Temple and Lehmann bounds for a potential that changes its power in the g wave

In the continuum in three dimensions, H = −∇² + V(r) (ħ = 1, mass ½), with V(r) = 0.5r²/√(1 + r²). Bound the lowest level E with ℓ = 4, using N-term polynomials in r times r⁵ e^(−1.25r) or in r² times r⁵ e^(−0.125r²) as reduced radial functions. Errors are relative to the kinetic energy.

Bounds are rounded outwards (lower ones down, upper ones up), and Temple's parameter ρ is rounded down. Errors and the gap come from the printed numbers.

Temple's bound, E ≥ ⟨H⟩ − σ²/(ρ − ⟨H⟩) with σ² = ⟨H²⟩ − ⟨H⟩², follows from (H − E)(H − ρ) ≥ 0. It needs a ρ above ⟨H⟩ and no higher than the rest of this sector's spectrum. Interval arithmetic shows V + 20/r² ≥ 7.71413 + 0.1687967424/sinh²(0.099r) − 6.47101224 sech²(0.099r). That Pöschl–Teller potential, a constant plus α²s(s − 1)/sinh²(αr) − α²b(b + 1) sech²(αr) with α = 0.099, s = 4.68 and b = 25.2, adds −α²(b − s − 2n)² to that constant for n nodes. It therefore has its second level at 7.71413 − (0.099·18.52)² ≈ 4.3525, so take ρ = 4.35. For reference, node counting gives 3.59793419 < E < 3.59793420, with a kinetic energy near 1.23. The tables give the N-term Ritz upper bound, that state's variance and Temple bound, and Lehmann's lower bound. Brackets give errors from the middle of the node count's interval.

For u = r⁵ e^(−1.25r), Hu/u = 12.5/r − 1.5625 + 0.5r²/√(1 + r²). ⟨1/r⟩ = 1/4 = 0.25 and ⟨r²/√(1 + r²)⟩ ≈ 4.2823112, so ⟨H⟩ ≈ 3.7036556. The square is 156.25/r² − 39.0625/r + 2.44140625 + 12.5r/√(1 + r²) − 1.5625r²/√(1 + r²) + 0.25r⁴/(1 + r²), so ⟨H²⟩ ≈ 10.85069 − 9.76563 + 2.44141 + 12.09753 − 6.69111 + 5.04572 ≈ 13.97861 and σ² ≈ 0.26155. Temple subtracts 0.26155/0.64634 ≈ 0.4047.
With u normalized and ru added, the matrices of 1, H and H² are S ≈ [[1, 4.4], [4.4, 21.12]], H ≈ [[3.70366, 15.947], [15.947, 76.8558]] and G ≈ [[13.9786, 58.0744], [58.0744, 280.751]]. From the unrounded entries, Ritz's equation is λ² − 8.37708λ + 17.2395 ≈ 0. Lehmann's bound, the best Temple bound in the span, is the root below ρ of det(G − ρH − λ(H − ρS)), here λ² − 11.1994λ + 27.2460 ≈ 0.
N | Ritz | its σ² | its Temple bound | Lehmann
1 | 3.704 (8.6%) | 0.262 | 3.29 (25%) | 3.29 (25%)
2 | 3.637 (3.2%) | 0.0590 | 3.554 (3.6%) | 3.572 (2.1%)
3 | 3.6030 (0.41%) | 0.0256 | 3.568 (2.4%) | 3.583 (1.2%)
4 | 3.6018 (0.31%) | 0.0147 | 3.582 (1.3%) | 3.5936 (0.35%)
6 | 3.59816 (0.018%) | 0.00179 | 3.5957 (0.18%) | 3.59701 (0.075%)
8 | 3.5979396 (0.00044%) | 0.0000596 | 3.597860 (0.0060%) | 3.597888 (0.0038%)
At N = 8 (1.9 s), the Ritz state's innermost 1% of probability carries 67% of σ², and its outermost 1% carries 15%.

For u = r⁵ e^(−0.125r²), Hu/u = 2.75 − 0.0625r² + 0.5r²/√(1 + r²). ⟨r²⟩ = 22 and ⟨r²/√(1 + r²)⟩ ≈ 4.475565, so ⟨H⟩ ≈ 3.612783. The square is 7.5625 − 0.34375r² + 0.00390625r⁴ + 2.75r²/√(1 + r²) − 0.0625r⁴/√(1 + r²) + 0.25r⁴/(1 + r²), so ⟨H²⟩ ≈ 7.562500 − 7.562500 + 2.234375 + 12.307805 − 6.739565 + 5.262983 ≈ 13.06560 and σ² ≈ 0.01340. Temple subtracts 0.01340/0.7372 ≈ 0.01818.
Adding r²u gives S ≈ [[1, 22], [22, 572]], H ≈ [[3.61278, 78.6665], [78.6665, 2102.43]] and G ≈ [[13.0656, 281.003], [281.003, 7771.8]]. From the unrounded entries, Ritz's equation is λ² − 8.041059λ + 15.99086 ≈ 0. Lehmann's is λ² − 8.656159λ + 18.19448 ≈ 0.
N | Ritz | its σ² | its Temple bound | Lehmann
1 | 3.6128 (1.2%) | 0.0134 | 3.5946 (0.27%) | 3.5946 (0.27%)
2 | 3.6037 (0.47%) | 0.00890 | 3.5917 (0.51%) | 3.5947 (0.26%)
3 | 3.598083 (0.012%) | 0.000371 | 3.59758 (0.029%) | 3.59767 (0.021%)
4 | 3.598031 (0.0079%) | 0.000320 | 3.59760 (0.027%) | 3.59768 (0.021%)
6 | 3.5979383 (0.00033%) | 0.0000231 | 3.597907 (0.0022%) | 3.597908 (0.0021%)
8 | 3.59793467 (0.000039%) | 3.85×10⁻⁶ | 3.5979295 (0.00038%) | 3.5979296 (0.00037%)
At N = 8 (1.5 s), the Ritz state's innermost 1% of probability carries 49% of σ², and its outermost 1% carries 11%. The node count's ρ = 4.362 would take Lehmann's bound to 3.5979299 (0.00035%).

With ρ = 4.35, the tables give at best 3.5979296 ≤ E ≤ 3.59793467, a gap of 0.00041%.